A particle in a decomino with one partition

A B · ·
C D E F
G H I J

A to J are unit squares. A wall of zero thickness stands between E and F. Bound the lowest eigenvalue λ of the continuum −∇² in the lettered region, with ψ = 0 on its walls. How is the kinetic energy shared between the directions?

Bounds, including the ranges in percent, are rounded outwards (lower ones down, upper ones up). Gaps and those ranges come from the printed bounds.

Enlarging the region lowers λ, so the enclosing 4×3 box gives λ ≥ π²(1/16 + 1/9) ≥ 1.713. Rounding it into a disc of the same area 10 also lowers it (Faber–Krahn), so λ ≥ 2.4048²π/10 ≥ 1.816. Along a wall-to-wall chord of length ℓ, the kinetic energy is at least π²/ℓ² per unit probability. Summed over the axis-parallel chords through a point, 1/ℓ² is 1/16 + 1/9 = 25/144 in G and H; 1/9 + 1/9 = 2/9 in C and D; 1/16 + 1/4 = 5/16 in I and J; 1/9 + 1/4 = 13/36 in A, B and E; 1/4 + 1 = 5/4 in F. So λ ≥ 25π²/144 ≥ 1.713.

The inscribed 2×3 rectangle ABCDGH gives λ ≤ 13π²/36 ≤ 3.565. A better trial state mixes the normalized ground states of two rectangles, each extended by zero: u₁ on ABCDGH (2×3, level 3.565) and u₂ on CDEGHI (3×2, level 3.565). Where they overlap, (∫uᵢuⱼ, ∫∇uᵢ·∇uⱼ) is (0.656, 1.44) for u₁u₂. These are rounded to the safe side, and ψ = u₁ + u₂ has ∫ψ² ≥ 3.312 and ∫|∇ψ|² ≤ 10.01, so λ ≤ 3.023.

Hersch's method gives each shared edge its own number p, and adds p∫ψ² over that edge to the energy on one side and −p∫ψ² on the other, which changes nothing in total. Each square then separates into intervals with these Robin coefficients at their ends (∞ at walls), and λ is at least the lowest square's level. The table gives each interval's two coefficients and its ground state, with rounded constants and coordinates measured within the square, and adds up the exact levels, each rounded down.

square | x ends: ground state | y ends: ground state | level ≥
A | (∞, −0.4): sin(1.26x) | (−0.65, ∞): sin(0.990(1−y)) | 1.598 + 0.979 = 2.577
B | (0.4, ∞): sin(1.79(1−x)) | (−1.2, ∞): sinh(0.790(1−y)) | 3.206 − 0.625 = 2.581
C | (∞, −0.44): sin(1.23x) | (0.52, 0.65): cos(1.03y − 0.47) | 1.503 + 1.061 = 2.564
D | (0.44, 1.01): cos(1.11x − 0.38) | (0.41, 1.2): cos(1.15y − 0.34) | 1.239 + 1.321 = 2.560
E | (−1.01, ∞): sinh(0.173(1−x)) | (0.07, ∞): sin(1.61(1−y)) | −0.031 + 2.605 = 2.574
F | (∞, ∞): sin(πx) | (−2.72, ∞): sinh(2.70(1−y)) | 9.869 − 7.265 = 2.604
G | (∞, −0.54): sin(1.12x) | (∞, −0.52): sin(1.14y) | 1.259 + 1.309 = 2.568
H | (0.54, 0.54): cos(0.995x − 0.50) | (∞, −0.41): sin(1.26y) | 0.989 + 1.575 = 2.564
I | (−0.54, 1.91): sin(0.481(1−x) + 0.25) | (∞, −0.07): sin(1.52y) | 0.231 + 2.325 = 2.556
J | (−1.91, ∞): sinh(1.81(1−x)) | (∞, 2.72): sin(2.42y) | −3.278 + 5.834 = 2.556

Hence λ ≥ 2.556, set by I and J. Subdividing tightens this. Each row below uses the optimal p on its grid for the lower bound, and Rayleigh–Ritz with piecewise biquadratic functions for the upper one. Graded parts grow as 1:3:5:… from both ends.

parts per side | numbers p | functions | lower | upper | gap/upper | time
1 | 12 | 25 | 2.565 | 2.733 | 6.1% | 7 ms
2 equal | 64 | 129 | 2.628 | 2.711 | 3.1% | 10 ms
4 equal | 288 | 577 | 2.664 | 2.704 | 1.5% | 30 ms
8 equal | 1216 | 2433 | 2.683 | 2.701 | 0.67% | 0.1 s
8 graded | 1216 | 2433 | 2.6901 | 2.6993 | 0.34% | 0.1 s
16 graded | 4992 | 9985 | 2.6961 | 2.6989 | 0.10% | 0.4 s

The certificate's 2.556 closes 84% of the gap between Faber–Krahn's 1.816 and the upper bound 2.6989.

Let T be the ground state's kinetic energy along the x axis. Multiplying that term by t is the same as dividing lengths along the axis by √t, and the new level is at most 2.6989 + (t − 1)T.

t | lower | upper | hence
0.25 | 1.5935 | 1.5948 | T ≤ 1.48
0.64 | 2.2064 | 2.2095 | T ≤ 1.37
0.81 | 2.4433 | 2.4471 | T ≤ 1.35
1.21 | 2.9592 | 2.9645 | T ≥ 1.23
1.44 | 3.2372 | 3.2432 | T ≥ 1.22
4 | 5.914 | 5.928 | T ≥ 1.07

With 2.6961 ≤ λ ≤ 2.6989, T is 45% to 51% of λ along x (the best trial state has 47.9%).